19 particles with the Gaussian core exp(−4r²) in a periodic 3D cell

19 identical classical particles lie in a periodic cell of volume 19, which is a cube. They and their images interact by v(r) = exp(−4r²). Enclose e₀, the least value of the energy per particle e.

Bounds are rounded outwards (lower ones down, upper ones up). Gaps come from the printed bounds.

The edges are 2.668, 2.668, 2.668, and the wave exp(2πik·x) with indices (n₁ n₂ n₃) has k² = q/7.12, where q = n₁² + n₂² + n₃². Take Ewald's split v = s + w with s = v and w = 0, as this Gaussian is narrow, and let a hat denote the Fourier transform. Then e = b + ½ Σ s(r) + ½ Σ m ŵ(k). The first sum is over a particle's partners and images, averaged over particles, and the second over k ≠ 0, with m = |Σ exp(2πik·x)|²/361. The constant is b = [ŵ(0) − w(0)]/2 = 0. Both sums are nonnegative, so e₀ ≥ 0.

A Bravais lattice fits if its reciprocal basis has integer indices with determinant ±19. The best found are:
basis | q | first three r (partners) | ½ Σ s | e, at most
(2 −1 −1) (1 2 −2) (2 2 1) | 6, 9, 9 | 0.993 (2), 1.022 (2), 1.079 (2) | 0.0518 | 0.0518
(1 0 2) (2 2 −1) (1 −3 0) | 5, 9, 10 | 0.942 (2), 0.983 (2), 1.032 (2) | 0.0674 | 0.0674
(1 0 2) (2 −1 −2) (0 3 −1) | 5, 9, 10 | 0.899 (2), 0.953 (2), 1.167 (2) | 0.07315 | 0.0732
(1 −1 −2) (2 −1 1) (1 3 −1) | 6, 6, 11 | 0.831 (2), 1.106 (2), 1.141 (2) | 0.0799 | 0.0799
The best of 304 numerical descents is lower by 0.0090. A particle's nearest partners average 1.89 at 1.05–1.06, 3.47 at 1.08–1.10, 3.47 at 1.11–1.13, 0.63 at 1.16, 0.63 at 1.17 and 1.26 at 1.21, and its verified energy gives e₀ ≤ 0.0428.

Following Delsarte and Yudin, move a function g(x) = Σ g_k cos(2πk·x)/19 from the first sum to the second. Both stay nonnegative if g lies below s summed over images and g_k ≥ −ŵ(k), and the bound rises by [g₀ − g(0)]/2. Linear programs find g, and Taylor bounds on boxes prove the inequality. Gaps are relative to the 0.0428 between b and the upper bound. The relaxed (dual) optimum can give an unused wave an impossible m ≤ −0.002, and the first with k² < 5.5 is named.
q up to | waves | lower bound | gap | violated | seconds
2 | 18 | 0.0057 | 87% | m(1 1 1) = −0.58 | 0.2
5 | 56 | 0.0346 | 19% | m(2 1 1) = −0.043 | 0.3
8 | 92 | 0.0364 | 15% | m(3 0 0) = −0.041 | 0.3
17 | 304 | 0.0374 | 13% | m(4 1 1) = −0.12 | 0.6
26 | 586 | 0.0378 | 12% | m(5 3 1) = −0.012 | 2.4
34 | 846 | no gain | – | m(5 3 1) = −0.013 | 2.5
So 0.0378 ≤ e₀ ≤ 0.0428.

Some waves of the best certificate, with m averaged over those related by symmetry (uncertified; 0 means zero within the solvers' tolerance):
indices | number | q | k | g_k | m, relaxed | m, trial
(1 0 0) | 6 | 1 | 0.375 | 0.141 | 0 | 0.00034
(1 1 0) | 12 | 2 | 0.530 | 0.0812 | 0 | 0.00062
(1 1 1) | 8 | 3 | 0.649 | 0.0437 | 0 | 0.00052
(2 0 0) | 6 | 4 | 0.750 | 0.0219 | 0 | 1×10⁻⁵
(2 1 0) | 24 | 5 | 0.838 | 0.00879 | 0 | 0.013
(2 1 1) | 24 | 6 | 0.918 | 0.0026 | 0 | 0.0060
(2 2 0) | 12 | 8 | 1.060 | 0 | 0.13 | 0.014
(2 2 1) | 24 | 9 | 1.124 | 0 | 0.25 | 0.27
(3 0 0) | 6 | 9 | 1.124 | 0 | 0.059 | 0.017
(3 1 0) | 24 | 10 | 1.185 | 0 | 0.21 | 0.18
(3 1 1) | 24 | 11 | 1.243 | 0.00018 | 0 | 0.054
(2 2 2) | 8 | 12 | 1.298 | 0.00078 | 0 | 0.013
Over all waves, and from unrounded values, the trial's ½ Σ (ŵ + g_k) m is 58% of the gap, with 29% from (2 1 0), and its pairs' s − g is the rest.

The infinite fcc crystal has e = 0.0390. That lies within the enclosure, so no frustration is proved.